A lower bound worked in full for HNSi⁺ with N–H at 1.2 Å, (3e, 3o)

The model geometry is linear, with these bond lengths in Å: Si–N 1.66; N–H 1.03. From there N–H is set to 1.2 Å, the pieces moving rigidly. H is the Coulomb Hamiltonian of 3 electrons in the 3 natural orbitals of a ²B₁ CASSCF/def2-SVP solution, with 9 inner orbitals (6 a₁, 1 b₁, 2 b₂) kept full.

Orbitals (C2v labels; main atomic weights):
1 (a₁): σ(N–H); N 2p 49%, H 1s 33%
2 (b₁): N 2pπ
3 (a₁): σ*(N–H); H 1s 63%, N 2p 21%

With E_pq = Σ_σ a†_pσ a_qσ, and leaving out the constant energy of the nuclei and inner orbitals, H = Σ h_pq E_pq + ½ Σ (pq|rs)(E_pq E_rs − δ_qr E_ps). The integrals below, rounded to whole millihartrees (mEh), define this finite model, whose lower bounds say nothing about the continuum. Those not related to them by permutation symmetry are zero.
h₁₁ = −2171, h₂₂ = −1789, h₃₃ = −1372, h₁₃ = 201
(11|11) = 698, (22|22) = 617, (33|33) = 723, (11|22) = 519, (11|33) = 678, (22|33) = 494
(12|12) = 37, (13|13) = 185, (23|23) = 24
(11|13) = −65, (12|23) = −25, (13|22) = −142, (13|33) = −12

Enclose its lowest doublet energy E by a trial state and a certificate short enough to check.

Energy bounds are rounded outwards (lower ones down, upper ones up), and floors on eigenvalues and the certificate's constant are rounded down. Gaps come from the printed energies.

The determinant Φ with occupations |210⟩ has E₀ = 2h₁₁ + h₂₂ + (11|11) + 2(11|22) − (12|12) = −4432. These orthogonal functions have its spin:
E₃₁²Φ/2, with coupling to Φ (13|13) = 185, lies −2h₁₁ + 2h₃₃ − (11|11) + (33|33) − 2(11|22) + 2(22|33) + (12|12) − (23|23) = 1586 above it
E₃₂E₂₁Φ, with squared norm 2 and coupling to Φ h₁₃ + (11|13) + (12|23) + (13|22) = −31
On Φ and these, H − E₀ has the lower triangle [0; 185, 1586; −31, 97, 1408]. The coefficients 1, −0.12, 0.03 give E ≤ −4432 − 22.8528/1.0162 ≤ −4454.48. Full CI, which is numerically exact, gives E ≤ −4455.040, so the correlation energy E₀ − E is 23.040 mEh.

On 3 electrons, H is a sum over pairs of K = (h + h′)/2 + v, where h and h′ act on the pair's two electrons and v is their repulsion. A doublet has on average 1.5 singlet and 1.5 triplet pairs. Each costs at least K's lowest eigenvalue for its spin (the D condition). The normalized pair 11 has 2×(−2171)/2 + 698 = −1473.0, and 12 has (−2171 − 1789)/2 + 519 ± 37. Here are K's blocks, as rounded lower triangles, each with a floor on its eigenvalues that was proved by exact elimination.
Singlet 11, 13, 22, 33: [−1473.0; 50.2, −908.5; 37.0, −35.4, −1172.0; 185.0, 125.2, 24.0, −649.0] ≥ −1516.7
Singlet 12, 23: [−1424.0; −66.5, −1062.5] ≥ −1435.9
Triplet 12, 23: [−1498.0; 16.5, −1110.5] ≥ −1498.8
Triplet 13: −1278.5
So E ≥ −1.5×1516.7 − 1.5×1498.8 ≥ −4523.3, a gap of 296% of the correlation energy.

Holes give the Q condition. The full shell has the Fock elements F₁₁ = −2171 + 698 + 2×519 − 37 + 2×678 − 185 = 699, F₂₂ = −1789 + 617 + 2×519 − 37 + 2×494 − 24 = 793, F₃₃ = −1372 + 723 + 2×678 − 185 + 2×494 − 24 = 1486 and F₁₃ = −135, and the energy tr(h + F) = −2354. Its 3 holes have −F for h and the same repulsion, and form 1.5 singlet and 1.5 triplet pairs.
Singlet 11, 13, 22, 33: [−1.0; 3.5, −229.5; 37.0, −35.4, −176.0; 185.0, 78.5, 24.0, −763.0] ≥ −816.0
Singlet 12, 23: [−190.0; −99.5, −621.5] ≥ −643.4
Triplet 12, 23: [−264.0; 49.5, −669.5] ≥ −675.5
Triplet 13: −599.5
So E ≥ −2354 − 1.5×816.0 − 1.5×675.5 ≥ −4591.3, a gap of 591%.

Subtracting squares first does better. Let γ_pq = ⟨E_pq⟩ and Γ_pq,rs = Σ_στ ⟨a†_pσ a†_qτ a_sτ a_rσ⟩ = Γ_qp,sr = Γ_rs,pq in a real state, so that ⟨H⟩ = Σ h_pq γ_pq + ½ Σ (pr|qs) Γ_pq,rs. ‖B‖² is ⟨B†B⟩ summed over any spin components, P†_pq = a†_p↑a†_q↓ + a†_q↑a†_p↓ (one term if p = q), and σ_pq = a†_p σ a_q with Pauli's matrices.
s₁ = ‖σ₁₃ − 0.12σ₃₁ − 0.08σ₁₁ + 0.06σ₂₂‖² = 0.0624γ₁₁ + 0.0108γ₂₂ + 3γ₃₃ − 0.48γ₁₃ − 0.0192Γ₁₁,₁₁ + 0.0096Γ₁₂,₁₂ + 0.0192Γ₁₂,₂₁ − 2.0288Γ₁₃,₁₃ − 1.0144Γ₁₃,₃₁ − 0.0108Γ₂₂,₂₂ + 0.4224Γ₁₁,₁₃ + 0.72Γ₁₁,₃₃ − 0.2112Γ₁₂,₂₃ − 0.1056Γ₁₂,₃₂
s₂ = ‖σ₁₁ + 0.08σ₁₃ − 0.02σ₂₂ − 0.01σ₃₁‖² = 3.0003γ₁₁ + 0.0012γ₂₂ + 0.0192γ₃₃ + 0.48γ₁₃ − 3Γ₁₁,₁₁ + 0.04Γ₁₂,₁₂ + 0.08Γ₁₂,₂₁ − 0.013Γ₁₃,₁₃ − 0.0065Γ₁₃,₃₁ − 0.0012Γ₂₂,₂₂ − 0.42Γ₁₁,₁₃ + 0.0048Γ₁₁,₃₃ + 0.0056Γ₁₂,₂₃ + 0.0028Γ₁₂,₃₂
s₃ = ‖P†₁₁ + 0.52P†₂₂ + 0.12P†₃₃‖² = 1.2848 − γ₁₁ − 0.2704γ₂₂ − 0.0144γ₃₃ + 0.5Γ₁₁,₁₁ + 0.1352Γ₂₂,₂₂ + 0.0072Γ₃₃,₃₃ + 0.52Γ₁₁,₂₂ + 0.12Γ₁₁,₃₃ + 0.0624Γ₂₂,₃₃

In ⟨H⟩ − 237.8s₁ − 17.1s₂ − 62.1s₃, these coefficients change:
constant: −1.2848×62.1 ≥ −79.79
γ₁₁: −2171 − 0.0624×237.8 − 3.0003×17.1 + 62.1 ≈ −2175.04
γ₂₂: −1789 − 0.0108×237.8 − 0.0012×17.1 + 0.2704×62.1 ≈ −1774.8
γ₃₃: −1372 − 3×237.8 − 0.0192×17.1 + 0.0144×62.1 ≈ −2084.83
γ₁₃: 402 + 0.48×237.8 − 0.48×17.1 ≈ 507.94
Γ₁₁,₁₁: 349 + 0.0192×237.8 + 3×17.1 − 0.5×62.1 ≈ 373.82
Γ₁₂,₁₂: 519 − 0.0096×237.8 − 0.04×17.1 ≈ 516.03
Γ₁₂,₂₁: 37 − 0.0192×237.8 − 0.08×17.1 ≈ 31.07
Γ₁₃,₁₃: 678 + 2.0288×237.8 + 0.013×17.1 ≈ 1160.67
Γ₁₃,₃₁: 185 + 1.0144×237.8 + 0.0065×17.1 ≈ 426.34
Γ₂₂,₂₂: 308.5 + 0.0108×237.8 + 0.0012×17.1 − 0.1352×62.1 ≈ 302.69
Γ₃₃,₃₃: 361.5 − 0.0072×62.1 ≈ 361.05
Γ₁₁,₁₃: −130 − 0.4224×237.8 + 0.42×17.1 ≈ −223.26
Γ₁₁,₂₂: 37 − 0.52×62.1 ≈ 4.71
Γ₁₁,₃₃: 185 − 0.72×237.8 − 0.0048×17.1 − 0.12×62.1 ≈ 6.25
Γ₁₂,₂₃: −50 + 0.2112×237.8 − 0.0056×17.1 ≈ 0.13
Γ₁₂,₃₂: −284 + 0.1056×237.8 − 0.0028×17.1 ≈ −258.94
Γ₂₂,₃₃: 24 − 0.0624×62.1 ≈ 20.12
Sharing each, unrounded, among its equal moments gives new integrals, and a new K.
Singlet 11, 13, 22, 33: [−1427.41; 21.71, −542.93; 4.71, −35.36, −1169.41; 6.25, 162.61, 20.12, −1362.73] ≥ −1428.16
Singlet 12, 23: [−1427.82; −2.42, −1411.82] ≥ −1428.18
Triplet 12, 23: [−1489.95; 2.55, −1459.82] ≥ −1490.17
Triplet 13: at least −1395.61
So E ≥ −79.79 − 1.5×1428.18 − 1.5×1490.17 ≥ −4457.32, a gap of 9.9%, and with the short trial state −4457.32 ≤ E ≤ −4454.48.

What each square buys, with the weights optimized afresh each time:
square | E ≥ with those up to it | E ≥ with all but it
s₁ | −4482.7 | −4482.0
s₂ | −4461.3 | −4482.7
s₃ | −4457.3 | −4461.3

A semidefinite program over all squares of aa, a†a† and a†a (DQG) certifies −4455.629 (a gap of 2.6%, in 0.02 s). Adding T1 and T2′, the sums of two squares of cubic operators whose three-electron terms cancel, gives −4455.041 (exact but for rounding).